Ising triangular-lattice fragment of seven spins with a mode that stretches one bond and shortens another

With Pauli matrices X, Y, Z, and no cut-off on the quanta, whose energy is the unit,
H = h + a†a + gV(a + a†), g = 0.5,
h = 0.25(X₁ + X₂ + X₃ + X₄ + X₅ + X₆ + X₇) + Z₁Z₂ + Z₂Z₃ + Z₃Z₄ + Z₃Z₅ + Z₄Z₅ + Z₅Z₆ + Z₆Z₇,
V = −Z₃Z₄ + Z₆Z₇.
Enclose the lowest energy E.

Bounds are rounded outwards (lower ones down, upper ones up). Gaps come from the printed numbers.

h has the lowest level −5.3868. With |A|² = A†A, dropping |a + gV|² leaves h − 0.25V² ≥ −6.174, where
V² = 2 − 2Z₃Z₄Z₆Z₇.
The bound ignores the commutators
C = [h, V] = 0.5i(Y₃Z₄ + Z₃Y₄ − Y₆Z₇ − Z₆Y₇),
D = [V, C] = −X₃ − X₄ − X₆ − X₇,
C†C = 1 + 0.5(X₃X₄ + X₆X₇) − 0.5(Y₃Z₄Y₆Z₇ + Y₃Z₄Z₆Y₇ + Z₃Y₄Y₆Z₇ + Z₃Y₄Z₆Y₇).

Eigenstates have ⟨[H, Va]⟩ = ⟨(C − V)a − gV²⟩ = 0. Adding cg times this and its adjoint turns the square into |a + g(1 − c)V − gcC|², and leaves h − g²[(1 + c²)V² − c(1 − c)D + c²C†C]. Its lowest level, a lower bound on E for any c, is at least −6.169 at c = 0.03, −6.167 at 0.05, −6.167 at 0.1, −6.174 at 0.15 and −6.189 at 0.2 (near the best of eleven values tried, 50 ms in all). For c = 0.1 the operator is
h − 0.2525V² + 0.0225D − 0.0025C†C = −0.5075 + 0.25(X₁ + X₂ + X₅) + 0.2275(X₃ + X₄ + X₆ + X₇) + Z₁Z₂ + Z₂Z₃ + Z₃Z₄ + Z₃Z₅ + Z₄Z₅ + Z₅Z₆ + Z₆Z₇ − 0.00125(X₃X₄ + X₆X₇) + 0.00125(Y₃Z₄Y₆Z₇ + Y₃Z₄Z₆Y₇ + Z₃Y₄Y₆Z₇ + Z₃Y₄Z₆Y₇) + 0.505Z₃Z₄Z₆Z₇.

The adiabatic bound works with the coordinate q = (a + a†)/2 instead. The zero-point energy of an oscillator of frequency κ gives a†a ≥ (1 − κ²)q² − (1 − κ)/2, and what is left can be minimized at each q. The lowest level of h + qV is concave in q, so it lies above its chords, and its slope is at most 2 in size. At q = −1.2, −1, …, 1.2 it is at least −5.704, −5.451, −5.314, −5.258, −5.244, −5.271, −5.387, −5.646, −5.988, −6.36, −6.743, −7.131, −7.522. With κ = 0.25 the worst piece is −5.176 − 1.955q + 0.9375q² − 0.375, at q ≈ 1.043, so E ≥ −6.571. A finer and wider grid gives −6.570 at κ = 0.25, and a coherent state at q = 0.95 gives E ≤ −6.130.

Ritz gives −5.810 with 1 quantum, −6.019 with 2, −6.1316 with 4 and −6.1413196 with 8. From below, E ≥ x if every 128×128 pivot Fₙ = h + n − x − (n + 1)g²VFₙ₊₁⁻¹V is positive, where a completed square shows Fₙ ≥ n/2 for large n. With that and Ritz at 18 quanta, E is in [−6.1413258, −6.1413257] (0.2 s). Relative to the shift from h's level (≈ 0.755) the gaps are 4.3% (square), 3.4% (commutator) and 57% (adiabatic).

uncertified means | h | V² | D | C†C
lowest level at c = 0 | −5.25 | 3.71 | 0.92 | 1.03
at c = 0.1 | −5.23 | 3.76 | 0.84 | 1.02
Ritz state, with ⟨a†a⟩ ≈ 0.93 | −5.20 | 3.84 | 0.67 | 1.04

As g varies, with the lower bounds on the left:
g | square | commutator (c) | adiabatic (κ) | E | coherent state
0.125 | −5.420 | −5.418 (0.15) | −5.543 (0.82) | [−5.414, −5.413] | −5.402
0.25 | −5.537 | −5.531 (0.15) | −5.785 (0.6) | [−5.515, −5.514] | −5.485
0.375 | −5.782 | −5.774 (0.1) | −6.123 (0.35) | [−5.750, −5.749] | −5.728
0.5 | −6.174 | −6.167 (0.1) | −6.570 (0.25) | [−6.142, −6.141] | −6.130
0.75 | −7.376 | −7.369 (0.05) | −7.821 (0.1) | [−7.352, −7.351] | −7.348
1 | −9.103 | −9.097 (0.03) | −9.569 (0.05) | [−9.085, −9.084] | −9.083